Sum-rule bounds on the polarizability of HAlSe

HAlSe is linear, in the order H–Al–Se along z. It has Al–H = 1.57 Å and Al–Se = 2.13 Å. Ĥ is the Coulomb Hamiltonian of 8 electrons (40 more are frozen) in 8 orbitals: 11σ² 12σ² 5π⁴ of Hartree–Fock (RHF) in aug-cc-pVDZ, and the 4 virtual combinations spanning their coupled response to an electric field along x. Its rounded integrals define a finite-basis problem, not the continuum one. Energies are in Eh, with totals counted from E(RHF) = −2642.343 Eh. The Fock levels are 11σ −0.562 (51% on H), 12σ −0.411 (64% on Se), 5π −0.331 (87% on Se), v₁ 0.052, v₂ 0.104, v₃ 0.204 and v₄ 0.232. Percentages are uncertified weights of orbitals on atoms and, below, of vectors in excitations i → a of the RHF determinant (only the largest are listed).

ψ is the lowest of 480 ¹A₁ states (in C₂v). An excited state n, at ω above it, has strength s = |⟨n|X|ψ⟩|², where X sums the electrons' coordinates. Bound α_xx = 2Σs/ω in atomic units, from the sums m_k = Σsωᵏ, which are expectation values in ψ, and a sharp floor under ω. Bounds are rounded outwards. Widths are taken from the printed bounds; other table entries, intermediate steps and diagnostics use unrounded values.

X takes ψ into 444 excited ¹B₁ states, as 39% 5π → v₂, 20% 5π → v₃ and 19% 11σ → v₁. The lowest (87% 5π → v₂) has ω ≥ Δ = 0.240. Both ψ and Δ come from an untimed diagonalization, and are then verified. The sums are m₀ = 9.06373, m₁ = 3.45380, m₂ = 1.38828 and m₃ = 0.584688. Putting every ω at Δ gives Unsöld's α_xx ≤ 2m₀/Δ = 18.127/0.240 ≈ 75.6. The mean is a₁ = m₁/m₀ = 0.38106, so by convexity α_xx ≥ 18.127/0.38106 ≈ 47.5. With the variance b₁² = m₂/m₀ − a₁² ≈ 0.00796, the worst case is a 2×2 matrix with elements a₁, b₁ and a* that has one level at Δ. That needs a* = 0.240 + 0.00796/(0.38106 − 0.240) ≈ 0.296, so α_xx ≤ 18.127/(0.38106 − 0.00796/0.2965) ≈ 51.2. From m₃ the true element is a₂ ≈ 0.3903, and 18.127/(0.38106 − 0.00796/0.3903) ≈ 50.2 is a lower bound again. In general the sums through m_2k fix k Lanczos steps, and α_xx = 2m₀/(a₁ − b₁²/(a₂ − b₂²/…)). As the derivatives of 1/ω alternate in sign, this is too low when cut off after a_k (Gauss), and too high when closed by the a* that puts a pole at Δ (Radau):
k | a_k | b_k | a* | α_xx ≥ | ≤ | width/middle
1 | 0.3811 | 0.08924 | 0.2965 | 47.5 | 51.2 | 7.5%
2 | 0.3903 | 0.2001 | 0.6669 | 50.26 | 50.79 | 1.0%
3 | 0.9447 | 0.3688 | 0.7296 | 50.61 | 50.72 | 0.22%
4 | 1.025 | 0.4068 | 0.8009 | 50.677 | 50.699 | 0.043%
5 | 1.342 | 0.6292 | 0.9717 | 50.6885 | 50.6947 | 0.012%

The 5 steps take 1 ms. At k = 2, Gauss puts the rounded strengths 4.766 at 0.296 and 4.298 at 0.475, and Radau 2.239 at 0.240, 6.719 at 0.422 and 0.105 at 0.776. The uncertified spectrum's main lines are 1.76 at 0.240 (87% 5π → v₂), 3.12 at 0.401 (72% 11σ → v₁) and 2.48 at 0.455 (47% 12σ → v₄). Radau's pole at Δ gives 37% of its bound, and the real level 29% of α_xx. The upper side has 18% of the unrounded slack. The oscillator strengths sum to 2m₁ = 6.91, against 8 active electrons.

For comparison, coupled Hartree–Fock with all electrons and all of aug-cc-pVDZ gives α_xx = 51.3 (uncertified). At a frequency ν < 0.240, 2/ω becomes 1/(ω − ν) + 1/(ω + ν). At k = 5, the ν² coefficient of α_xx lies in [491.7, 493.4], and α_xx(ν) in:
ν | k = 1 | k = 2 | k = 5
0.072 | [49.3, 54.2] | [52.70, 53.59] | [53.417, 53.435]
0.14 | [54.9, 65.7] | [61.2, 64.4] | [63.67, 63.83]
0.22 | [71.3, 174.8] | [94.7, 160.9] | [135, 152]